Casimir bounds for Cr₄ as a triangle with a dangling site

All 4 sites are Cr³⁺ (s = 3/2). H = Σ J Sᵢ·Sⱼ over 4 bonds (model values, cm⁻¹):
J = 20 on 1–2, 1–3, 2–3
J = 4 on 3–4
Bound E₀, the lowest of its 256 energies, by splitting H into solvable pieces.

Bounds are rounded outwards (lower ones down, upper ones up). Gaps, the slack and its shares come from the printed numbers.

If H is a sum of pieces, E₀ is at least the sum of their lowest eigenvalues. S(A) sums the spins on the sites A, so S(A)² = Σ s(s+1) + 2Σ Sᵢ·Sⱼ. Two such spins of sizes a and b, coupled to c (written a ⊗ b → c), have S(A)·S(B) = [c(c+1) − a(a+1) − b(b+1)]/2. Images are under (1 2).

Minimizing each bond, E₀ ≥ −3×20×(3/2)×(3/2 + 1) − 4×(3/2)×(3/2 + 1) = −240. That would need S₃·S(1,2,4) = −3×3.75 = −11.25, below its minimum −8.25.

A star is a site with some of its neighbours. A linear program shares the couplings among stars:
  4 S₃·S(1,2,4) ≥ −4×(3/2)×(9/2 + 1) = −33
  10 S₁·S(2,3) ≥ −10×(3/2)×(3 + 1) = −60; likewise S₂·S(1,3)
  6 S₃·S(1,2) ≥ −6×(3/2)×(3 + 1) = −36
Pairs in several pieces get their full J: 2×10 = 20 on 1–2; 10 + 6 + 4 = 20 on 1–3 (and pairs equivalent by symmetry). So E₀ ≥ −33 − 2×60 − 36 = −189. No weights do better: ⟨Sᵢ·Sⱼ⟩ = −3 on 1–2, 1–3, 2–3; −2.25 on 3–4 obeys all such inequalities at this energy. But it makes S(1,2,3)² = 11.25 + 2×(−3×3) = −6.75, below its minimum 0.75.

Adding triangles:
  10 S(1,2,3)² ≥ 10×(1/2)×(3/2) = 7.5
  4 S₃·S₄ ≥ −4×(3/2)×(3/2 + 1) = −15
Subtract the squares' s(s+1) terms, 30×3.75 = 112.5. So E₀ ≥ 7.5 − 15 − 112.5 = −120.

S(A)², S(B)² and S(A)·S(B) commute, so mixed pieces are solvable too, bonded or not:
  4 S₃·S(1,2,4) + S(1,2,4)² is least at 3/2 ⊗ 5/2 → 1: 4×(−5.25) + 8.75 = −12.25
  8 S(1,2,3)² ≥ 8×(1/2)×(3/2) = 6
  −2 S₄·S(1,2) + S(1,2)² is least at 3/2 ⊗ 1 → 5/2: −2×1.5 + 2 = −1
Pairs in several pieces get their full J: 16 + 2×2 = 20 on 1–2; 16 + 4 = 20 on 1–3; 2 − 2 = 0 on 1–4. Subtract the squares' s(s+1) terms, 29×3.75 = 108.75. So E₀ ≥ −12.25 + 6 − 1 − 108.75 = −116.

Any state's mean energy bounds E₀ from above. A collinear state with 3 down frustrates 1–2 and gives −2×45 − 9 + 45 = −54. In a coupled state Sᵢ acts as gᵢS(A) (projection theorem), with g = 1 at first. Joining A to B adds the energy K times the product S(A)·S(B), where K = Σ J gᵢgⱼ over the bonds between them:
  S₁ with S₂, 3/2 ⊗ 3/2 → 1: product (2 − 3.75 − 3.75)/2 = −2.75, K = 20, energy −55; g scales by 1/2 and 1/2.
  S(1,2) with S₃, 1 ⊗ 3/2 → 1/2: product (0.75 − 2 − 3.75)/2 = −2.5, K = 2×20×(1/2) = 20, energy −50; g scales by (2 − 2.5)/0.75 = −2/3 and 5/3.
  S(1,2,3) with S₄, 1/2 ⊗ 3/2 → 1: product (2 − 0.75 − 3.75)/2 = −1.25, K = 4×(5/3) = 20/3, energy −25/3.
So E₀ ≤ −55 − 50 − 25/3 = −340/3, with S = 1.

method | certified E₀ | relative gap to −114.05
4 bonds | ≥ −240.00 | 110%
+ 6 stars | ≥ −189.00 | 66%
+ 1 triangle | ≥ −120.00 | 5.2%
3 pieces as above | ≥ −116.00 | 1.7%
SDP, ⟨O†O⟩ ≥ 0 for O linear in the spins (4 moments, <0.1 s) | ≥ −127.51 | 12%
SDP, O quadratic (17 moments, <0.1 s) | ≥ −116.98 | 2.6%
collinear | ≤ −54.00 | 53%
coupled | ≤ −113.33 | 0.63%
diagonalization (blocks ≤ 11, <0.1 s) | −114.06 to −114.05 | 0

Uncertified ⟨Sᵢ·Sⱼ⟩, averaged over images, in the ground state (coupled state in brackets): −2.75 (−2.75) on 1–2, −1.23 (−1.25) on 1–3, −2.43 (−2.08) on 3–4. The last split's slack, −114.05 + 116 = 1.95, divides among its pieces by how far their means in that state (from unrounded correlations) exceed their minima:
piece | mean | minimum | share with images
4 S₃·S(1,2,4) + S(1,2,4)² | −11.55 | −12.25 | 36%
−2 S₄·S(1,2) + S(1,2)² | −0.30 | −1 | 36%
8 S(1,2,3)² | 6.55 | 6 | 28%

Diagonalization finds S = 1 for the ground state. It puts other total spins, led by 2, above −110.13, so at least 3.92 cm⁻¹ higher.